A moment bootstrap for the extended Hubbard model of poly(ethynylene amine)

An infinite chain of C2HN units is modelled by one π orbital on each of the sites A, B (carbon); C (NH). Each cell's bonds, with the far end's cell offset in brackets, are of two types:
  α: A–B, with t = 3
  β: B–C, C–A(1), with t = 2.1
Each site has two bonds.

  H = Σ_bonds [−t T_ij + V q_i q_j] + Σ_sites [(U/2) q_i² + ε q_i],

with T_ij = Σ_σ (c†_iσ c_jσ + h.c.) and q_i = n_i − Z_i. Here V = 5 and U = 11; ε = 0, Z = 1 on A and B; ε = −1, Z = 2 on C. Energies are in eV. There are n = 4/3 electrons per site, or 4 per cell, and e is the ground-state energy per site. Which families of operators raise the lower bound on e most?

Bounds on e are rounded outwards (lower ones down, upper ones up). Gaps and percentages come from the rounded bounds.

For any operators O_a, the matrix ⟨O_a† O_b⟩ is positive semidefinite. The expectation values (moments) of a ground state averaged over the symmetries of H obey this. So the least energy of all symmetric moments that do, and that have the given density, is a lower bound, which a sum of squares certifies. Sites are named by position, so B1 is site B of cell 1. The equations of motion
  [c↑(A1), H] = −2.1 c↑(C0) + 11(n↓(A1) − ½) c↑(A1) − 3 c↑(B1) + 5 [q(C0) + q(B1)] c↑(A1),
  [c↑(C0), H] = −2.1 [c↑(B0) + c↑(A1)] − 12 c↑(C0) + 11(n↓(C0) − ½) c↑(C0) + 5 [q(B0) + q(A1)] c↑(C0)
suggest which O to try.

Positive density matrices on single bonds, kept throughout, give e ≥ −2.22072. At that optimum the amplitudes g = ⟨c†_i↑ c_j↑⟩ around site A have Σg² = 0.4035² + 0.2364² ≈ 0.219, within Pauli's limit ⟨n↑⟩(1 − ⟨n↑⟩) = 0.569 × 0.431 ≈ 0.245. Operators are taken from windows: those of radius 0 to 4, counted in bonds, around the sites B0 C0 hold 2, 4, 6, 8 and 10 sites. Taking as O every c_i and c†_i in the largest window gives −2.03072. That optimum has Σg² = 0.4037² + 0.1765² ≈ 0.194. The site is empty, spin up, spin down or doubly occupied with probabilities 0.107, 0.339, 0.339 and 0.215, for which Cauchy–Schwarz allows 0.339(√0.107 + √0.215)² ≈ 0.212. Adding b_iσ = (2n_i,−σ − 1)c_iσ gives −1.88004. With windows of radius 0, 1, 2, 3 and 4 this bound is −2.22072, −1.93890, −1.89995, −1.88364 and −1.88004.

Upper bounds come from trial states. Uncorrelated sites, filled at random so as to minimize just the on-site terms, have energy 0. A Hartree–Fock state (local spins up to 0.16, hardly any net spin) gives e ≤ −1.29798. Matrix-product states of bond dimension 16 and 40 give e ≤ −1.54437 and −1.54439. A gap is the distance from a lower bound to −1.54439, relative to the energy 1.54439 gained over the uncorrelated sites.

Each round now tries every remaining family and keeps the best. One-site operators fill the window of radius 3, and the others that of radius 2, which has 5 bonds. Here a pair i, j is a bond; a triple i, j, k is any three connected sites; l is two bonds from i; ñ_i = n_i − 1; S is the spin. Adjoints and all spin components are included. The 4-site ρ is the density matrix of the sites C0 A1 B1 C1. A ground state also has ⟨[H, O]⟩ = 0, which is tried for number-conserving O of low degree whose equation needs no new moments. Each entry is the rise of the rounded lower bound, in percent of the distance 0.33565 from −1.88004 to the upper bound, and 0 stands for anything under 0.05.
family | new moments at first | round 1 | round 2 | round 3 | round 4 | round 5
{n_i, n_i², S_i, c†_i c_j} | 118 | 77.1 | 1.8 | 1.3 | 0.1 | 0
{c_i c_i, c_i c_j} | 39 | 30.7 | 0 | 0 | 0 | 0
ñ_i c_j | 94 | 85.7 | 4.2 | kept | kept | kept
S_i c_j | 112 | 34.5 | 2.6 | 2.4 | 0.7 | kept
c†_i c_j c_j | 93 | 6.2 | 1.6 | 1.5 | 0.4 | 0.3
S_i S_j | 19 | 0 | 0 | 0 | 0 | 0
{c†_i b_j, b†_i b_j} | 182 | 6.8 | 0 | 0 | 0 | 0
c†_i c_j c_k | 323 | 6.3 | 2.5 | 4.7 | kept | kept
c_i c_j c_k | 44 | 0 | 0 | 0 | 0 | 0
S_i c_l | 97 | 2.6 | 1.1 | 1.4 | 0.3 | 0.2
4-site ρ | 483 | 88.9 | kept | kept | kept | kept
⟨[H, O]⟩ = 0 | 0 | no equations | 0 | 0.6 | 0.3 | 0.1
Once ñ_i c_j is in, the gain from ⟨[H, O]⟩ = 0 grows from 0% to 0.6%. Most of what ñ_i c_j offered in round 1 is also supplied by 4-site ρ. Most of what {n_i, n_i², S_i, c†_i c_j} offered in round 1 is also supplied by 4-site ρ.

In the ladder each row adds to those above it. The last columns are some uncertified means at one optimum. Sums and limits use their unrounded values.
added | moments | largest matrix | seconds for this solve alone | lower bound | gap | q_i² on A and B | q_i² on C | T_ij on α | T_ij on β | q_i q_j on β | Σg² | its Cauchy–Schwarz limit
bonds only | 22 | 4 | <0.1 | −2.22072 | 44% | 0.361 | 0.279 | 1.614 | 0.945 | −0.251 | 0.219 | 0.222
c_i | 37 | 10 | <0.1 | −2.03072 | 31% | 0.322 | 0.215 | 1.615 | 0.706 | −0.215 | 0.194 | 0.212
b_i | 75 | 20 | 0.1 | −1.88004 | 22% | 0.342 | 0.242 | 1.601 | 0.655 | −0.232 | 0.187 | 0.218
4-site ρ | 558 | 36 | 4 | −1.58164 | 2.4% | 0.316 | 0.119 | 1.642 | 0.502 | −0.070 | 0.184 | 0.214
ñ_i c_j | 633 | 36 | 4 | −1.56739 | 1.5% | 0.307 | 0.109 | 1.666 | 0.459 | −0.061 | 0.187 | 0.211
c†_i c_j c_k | 987 | 54 | 7 | −1.55178 | 0.48% | 0.303 | 0.101 | 1.687 | 0.436 | −0.050 | 0.190 | 0.210
S_i c_j | 1192 | 64 | 8 | −1.54948 | 0.33% | 0.302 | 0.099 | 1.691 | 0.431 | −0.048 | 0.190 | 0.209
c†_i c_j c_j | 1379 | 74 | 10 | −1.54854 | 0.27% | 0.302 | 0.099 | 1.693 | 0.429 | −0.047 | 0.191 | 0.209
all the others at once | 2075 | 82 | 18 | −1.54782 | 0.22% | 0.301 | 0.097 | 1.694 | 0.427 | −0.046 | 0.191 | 0.209

From the bound −1.54854 after round 5, leaving out ñ_i c_j costs 0.00972; c†_i c_j c_k costs 0.00668; c_i costs 0.00644; b_i costs 0.00209; S_i c_j costs 0.00184; 4-site ρ costs 0.00158; c†_i c_j c_j costs 0.00094.

The gap 0.00343 of the best bound splits among the terms of H by the difference of their uncertified means:
term | coefficient per site | mean in the bound | in the best trial state | part of the gap
q_i² on A and B | 11/3 | 0.30136 | 0.30016 | −0.0044
q_i² on C | 11/6 | 0.09740 | 0.09371 | −0.0068
q_i on C | −1/3 | −0.09536 | −0.09184 | −0.0012
T_ij on α bonds | −1 | 1.69419 | 1.69823 | −0.0040
q_i q_j on α bonds | 5/3 | −0.25095 | −0.25154 | −0.0010
T_ij on β bonds | −1.4 | 0.42670 | 0.41795 | 0.0123
q_i q_j on β bonds | 10/3 | −0.04600 | −0.04344 | 0.0085

Result: −1.54782 ≤ e ≤ −1.54439 eV, a gap of 0.22%. The best mean-field energy found, −1.29798, is too high by 0.24641 to 0.24984.